Local energies for the four-state quantum Potts model on the complete graph of five sites

The bonds ⟨ij⟩ are 1–2, 1–3, 1–4, 1–5, 2–3, 2–4, 2–5, 3–4, 3–5, 4–5. Each site has one of four colours. A bond with equal colours has energy J, and each change of one site's colour has amplitude −h. Enclose the lowest eigenvalue E₀ for
  (a) J = −1; h = 2
  (b) J = 2; h = 1
  (c) J = −1; h = 1

Bounds are rounded outwards (lower ones down, upper ones up). Percentages come from the rounded numbers as printed.

(a) No off-diagonal element is positive, so by Perron–Frobenius some ground state is nonnegative and has every symmetry. Up to the site permutations (1 2 3 4 5) and (1 2), and renaming the colours, the amplitudes (with their weights) are ψ₁ on AAAAA (4), ψ₂ on AAAAB (60), ψ₃ on AAABB (120), ψ₄ on AAABC (240), ψ₅ on AABBC (360), ψ₆ on AABCD (240). The weight w counts the configurations that share an amplitude. H is symmetric for the squared norm Σ wψ², and ⟨H⟩ = Σ wψ(Hψ)/Σ wψ². On the amplitudes, H acts as
  (Hψ)₁ = −10ψ₁ − 30ψ₂
  (Hψ)₂ = −2ψ₁ − 10ψ₂ − 8ψ₃ − 16ψ₄
  (Hψ)₃ = −4ψ₂ − 10ψ₃ − 8ψ₄ − 12ψ₅
  (Hψ)₄ = −4ψ₂ − 4ψ₃ − 7ψ₄ − 12ψ₅ − 6ψ₆
  (Hψ)₅ = −4ψ₃ − 8ψ₄ − 12ψ₅ − 8ψ₆
  (Hψ)₆ = −6ψ₄ − 12ψ₅ − 13ψ₆
The row sums are −40, −36, −34, −33, −32, −31, so E₀ ≥ −40 (Gershgorin).

For any positive ψ, the lowest level is a weighted average of the entry-by-entry ratios Hψ/ψ, as the overlap of ψ with that nonnegative ground state shows. So the least ratio is a lower bound (Barta), while ⟨H⟩ is an upper bound. ψ = (6, 5, 4, 4, 4, 4) gives Hψ = (−210, −158, −140, −136, −128, −124), with ratios −35, −31.6, −35, −34, −32, −31. The least gives E₀ ≥ −35, and ⟨H⟩ = (−5040 − 47400 − 67200 − 130560 − 184320 − 119040)/(144 + 1500 + 1920 + 3840 + 5760 + 3840) ≤ −32.5546.

ψ = (20, 15, 13, 12, 11, 10) gives Hψ = (−650, −486, −418, −388, −360, −334), with ratios of about −32.5, −32.4, −32.15, −32.33, −32.73, −33.4. The least gives E₀ ≥ −167/5 = −33.4, and ⟨H⟩ = (−52000 − 437400 − 652080 − 1117440 − 1425600 − 801600)/(1600 + 13500 + 20280 + 34560 + 43560 + 24000) ≤ −32.6263.

ψ = (86, 65, 56, 53, 49, 46) gives Hψ = (−2810, −2118, −1832, −1719, −1604, −1504), with ratios of about −32.67, −32.58, −32.71, −32.43, −32.73, −32.70. The least gives E₀ ≥ −1604/49 ≥ −32.7347, and ⟨H⟩ = (−966640 − 8260200 − 12311040 − 21865680 − 28294560 − 16604160)/(29584 + 253500 + 376320 + 674160 + 864360 + 507840) ≤ −32.6348.

Hence −32.7347 ≤ E₀ ≤ −32.6348, a gap of 0.44% of the trial energy's depth below the best unsymmetrized configuration (at −10). Numerically (uncertified) E₀ ≈ −32.6354, so the lower bound has over 99% of the slack.

(b) Now
  (Hψ)₁ = 20ψ₁ − 15ψ₂
  (Hψ)₂ = −ψ₁ + 10ψ₂ − 4ψ₃ − 8ψ₄
  (Hψ)₃ = −2ψ₂ + 5ψ₃ − 4ψ₄ − 6ψ₅
  (Hψ)₄ = −2ψ₂ − 2ψ₃ + 4ψ₄ − 6ψ₅ − 3ψ₆
  (Hψ)₅ = −2ψ₃ − 4ψ₄ − ψ₅ − 4ψ₆
  (Hψ)₆ = −3ψ₄ − 6ψ₅ − 4ψ₆
The row sums are 5, −3, −7, −9, −11, −13, so E₀ ≥ −13.

ψ = (2, 3, 3, 4, 4, 5) gives Hψ = (−5, −16, −31, −35, −46, −56), with ratios of about −2.5, −5.33, −10.33, −8.75, −11.5, −11.2. The least gives E₀ ≥ −23/2 = −11.5, and ⟨H⟩ = (−40 − 2880 − 11160 − 33600 − 66240 − 67200)/(16 + 540 + 1080 + 3840 + 5760 + 6000) ≤ −10.5082.

ψ = (3, 6, 8, 10, 12, 15) gives Hψ = (−30, −55, −84, −105, −128, −162), with ratios of about −10, −9.17, −10.5, −10.5, −10.67, −10.8. The least gives E₀ ≥ −54/5 = −10.8, and ⟨H⟩ = (−360 − 19800 − 80640 − 252000 − 552960 − 583200)/(36 + 2160 + 7680 + 24000 + 51840 + 54000) ≤ −10.6570.

ψ = (16, 31, 44, 55, 67, 85) gives Hψ = (−145, −322, −464, −587, −715, −907), with ratios of about −9.06, −10.39, −10.55, −10.67, −10.67, −10.67. The least gives E₀ ≥ −587/55 ≥ −10.6728, and ⟨H⟩ = (−9280 − 598920 − 2449920 − 7748400 − 17245800 − 18502800)/(1024 + 57660 + 232320 + 726000 + 1616040 + 1734000) ≤ −10.6605.

Hence −10.6728 ≤ E₀ ≤ −10.6605, a gap of 0.097% of the trial energy's depth below the best unsymmetrized configuration (at 2). Numerically E₀ ≈ −10.6607, so the lower bound has 98% of the slack.

(c) Now
  (Hψ)₁ = −10ψ₁ − 15ψ₂
  (Hψ)₂ = −ψ₁ − 8ψ₂ − 4ψ₃ − 8ψ₄
  (Hψ)₃ = −2ψ₂ − 7ψ₃ − 4ψ₄ − 6ψ₅
  (Hψ)₄ = −2ψ₂ − 2ψ₃ − 5ψ₄ − 6ψ₅ − 3ψ₆
  (Hψ)₅ = −2ψ₃ − 4ψ₄ − 7ψ₅ − 4ψ₆
  (Hψ)₆ = −3ψ₄ − 6ψ₅ − 7ψ₆
The row sums are −25, −21, −19, −18, −17, −16, so E₀ ≥ −25.

ψ = (5, 3, 2, 2, 2, 2) gives Hψ = (−95, −53, −40, −38, −34, −32), with ratios of about −19, −17.67, −20, −19, −17, −16. The least gives E₀ ≥ −20, and ⟨H⟩ = (−1900 − 9540 − 9600 − 18240 − 24480 − 15360)/(100 + 540 + 480 + 960 + 1440 + 960) = −989/56 ≤ −17.6607.

ψ = (20, 11, 8, 7, 6, 6) gives Hψ = (−365, −196, −142, −127, −110, −99), with ratios of about −18.25, −17.82, −17.75, −18.14, −18.33, −16.5. The least gives E₀ ≥ −55/3 ≥ −18.3334, and ⟨H⟩ = (−29200 − 129360 − 136320 − 213360 − 237600 − 142560)/(1600 + 7260 + 7680 + 11760 + 12960 + 8640) = −8884/499 ≤ −17.8036.

ψ = (86, 45, 32, 28, 24, 21) gives Hψ = (−1535, −798, −570, −501, −428, −375), with ratios of about −17.85, −17.73, −17.81, −17.89, −17.83, −17.86. The least gives E₀ ≥ −501/28 ≥ −17.8929, and ⟨H⟩ = (−528040 − 2154600 − 2188800 − 3366720 − 3697920 − 1890000)/(29584 + 121500 + 122880 + 188160 + 207360 + 105840) ≤ −17.8326.

Hence −17.8929 ≤ E₀ ≤ −17.8326, a gap of 0.77% of the trial energy's depth below the best unsymmetrized configuration (at −10). Numerically E₀ ≈ −17.8329, so the lower bound has over 99% of the slack.